The one-dimensional soft-Coulomb model of H₅⁺

Four electrons on a continuous line repel by w(r) = 1/√(r² + 2.25), in atomic units. Fixed nuclei of charges 1, 1, 1, 1 and 1 at x = −4, −2, 0, 2 and 4 attract each with v(x) = −1/√((x + 4)² + 2.25) − 1/√((x + 2)² + 2.25) − 1/√(x² + 2.25) − 1/√((x − 2)² + 2.25) − 1/√((x − 4)² + 2.25). E is the lowest singlet, and E′ the lowest triplet. Nuclear repulsion is not included.

Bounds, including those on v and orbital energies, are rounded outwards (lower ones down, upper ones up). Gaps come from the printed numbers.

Cutting the line at ±14 with Neumann conditions can only lower E, and v ≥ −0.371 outside. With one, two, three or four electrons out there, their repulsion dropped and the rest bounded as below, the energy is at least −4.247 − 0.371 = −4.618, −3.245 − 2 × 0.371 = −3.987, −1.827 − 3 × 0.371 = −2.940 or −4 × 0.371 = −1.484. So a lower bound for |x| < 14 holds on the whole line, up to −4.618.

At the nuclei, v(0) = −1/√18.25 − 1/√6.25 − 2/3 − 1/√6.25 − 1/√18.25 = −1.935, v(2) = −1/√38.25 − 1/√18.25 − 1/√6.25 − 2/3 − 1/√6.25 = −1.862 and v(4) = −1/√66.25 − 1/√38.25 − 1/√18.25 − 1/√6.25 − 2/3 = −1.585. Inside the cuts, orbitals 1 to 6 have energies of at least −1.827, −1.622, −1.399, −1.167, −0.942, −0.748. Dropping w gives E ≥ −2 × 1.827 − 2 × 1.622 = −6.898.

A preliminary trial state gives E ≤ −4.92. Bazley's inequality w ≥ P[P(w + c)⁻¹P]⁻¹P − c holds for any projection P and shift c > 0. If P keeps the orbital products with energy under the cutoff −4.92 + 6c, all others stay at or above −4.92, and a finite matrix gives the bound. Projected singly, the pairs in the orbitals (1,1,2,2), even or odd under exchange, would trade means for harmonic means:
pair | number | ⟨w⟩ | 1/⟨1/(w + 0.05)⟩ − 0.05
(1,1) even | 1 | 0.463 | 0.413
(1,2) odd | 3 | 0.382 − 0.089 ≈ 0.293 | 0.265
(1,2) even | 1 | 0.382 + 0.089 ≈ 0.471 | 0.423
(2,2) even | 1 | 0.373 | 0.294
First order is about −6.898 + 0.463 + 3 × 0.293 + 0.471 + 0.373 ≈ −4.712. The cutoff −4.62 keeps 228 singlets and gives −4.926. The best trial state's main configurations in the first eight orbitals have these uncertified weights.
orbitals | energy | in that matrix's lowest state | in the best trial state
(1,1,2,2) | −2 × 1.827 − 2 × 1.622 = −6.898 | 0.6139 | 0.6116
(1,1,2,4) | −2 × 1.827 − 1.622 − 1.167 = −6.443 | 0.1632 | 0.1640
(1,2,2,3) | −1.827 − 2 × 1.622 − 1.399 = −6.470 | 0.1531 | 0.1530
(1,1,3,3) | −2 × 1.827 − 2 × 1.399 = −6.452 | 0.0271 | 0.0273
(1,2,3,4) | −1.827 − 1.622 − 1.399 − 1.167 = −6.015 | 0.0095 | 0.0095
(1,2,2,5) | −1.827 − 2 × 1.622 − 0.942 = −6.013 | 0.0073 | 0.0074
(1,1,2,6) | −2 × 1.827 − 1.622 − 0.748 = −6.024 | 0.0069 | 0.0070
all others | – | 0.0190 | 0.0202

Rayleigh–Ritz with walls at ±14 gives upper bounds, and gaps are relative to w's effect, 1.97.
c | cutoff | Neumann states | lower | upper | gap | time
0.05 | −4.62 | 228 | −4.9258 | −4.9236 | 0.11% | 0.32 s
0.15 | −4.02 | 553 | −4.92469 | −4.92387 | 0.042% | 0.69 s
0.3 | −3.12 | 1596 | −4.92422 | −4.92397 | 0.013% | 4.5 s
So −4.92422 ≤ E ≤ −4.92397. Removing electrons in turn (the least spin is lowest, by Lieb–Mattis) leaves H₅²⁺ in [−4.24646, −4.24635], costing 0.67751 to 0.67787, then H₅³⁺ in [−3.24437, −3.24436], costing 1.00198 to 1.00210, then H₅⁴⁺ in [−1.82686, −1.82685], costing 1.41750 to 1.41752.

The same method encloses the other state.
state | bound without w (inside the cuts) | main orbitals and weight | lower | upper | minus E
lowest triplet | −6.675 | (1,1,2,3), 67% | −4.81471 | −4.81411 | [0.10926, 0.11011]

Moving the five nuclei gives:
spacings | nuclear repulsion | that plus E | E′ − E
1, 1, 1, 1 | 4w(1) + 3w(2) + 2w(3) + w(4) = 4.2492 | [−1.7738, −1.7726] | [0.2223, 0.2248]
1.5, 1.5, 1.5, 1.5 | 4w(1.5) + 3w(3) + 2w(4.5) + w(6) = 3.3634 | [−2.07160, −2.07087] | [0.16344, 0.16547]
2, 2, 2, 2 | 4w(2) + 3w(4) + 2w(6) + w(8) = 2.748487 | [−2.17574, −2.17548] | [0.10926, 0.11011]
2.5, 2.5, 2.5, 2.5 | 4w(2.5) + 3w(5) + 2w(7.5) + w(10) = 2.3071 | [−2.19560, −2.19469] | [0.06796, 0.07096]
3.5, 3.5, 3.5, 3.5 | 4w(3.5) + 3w(7) + 2w(10.5) + w(14) = 1.7291 | [−2.14347, −2.14274] | [0.02513, 0.02736]
So along this path the total has a local minimum between (2, 2, 2, 2) and (3.5, 3.5, 3.5, 3.5).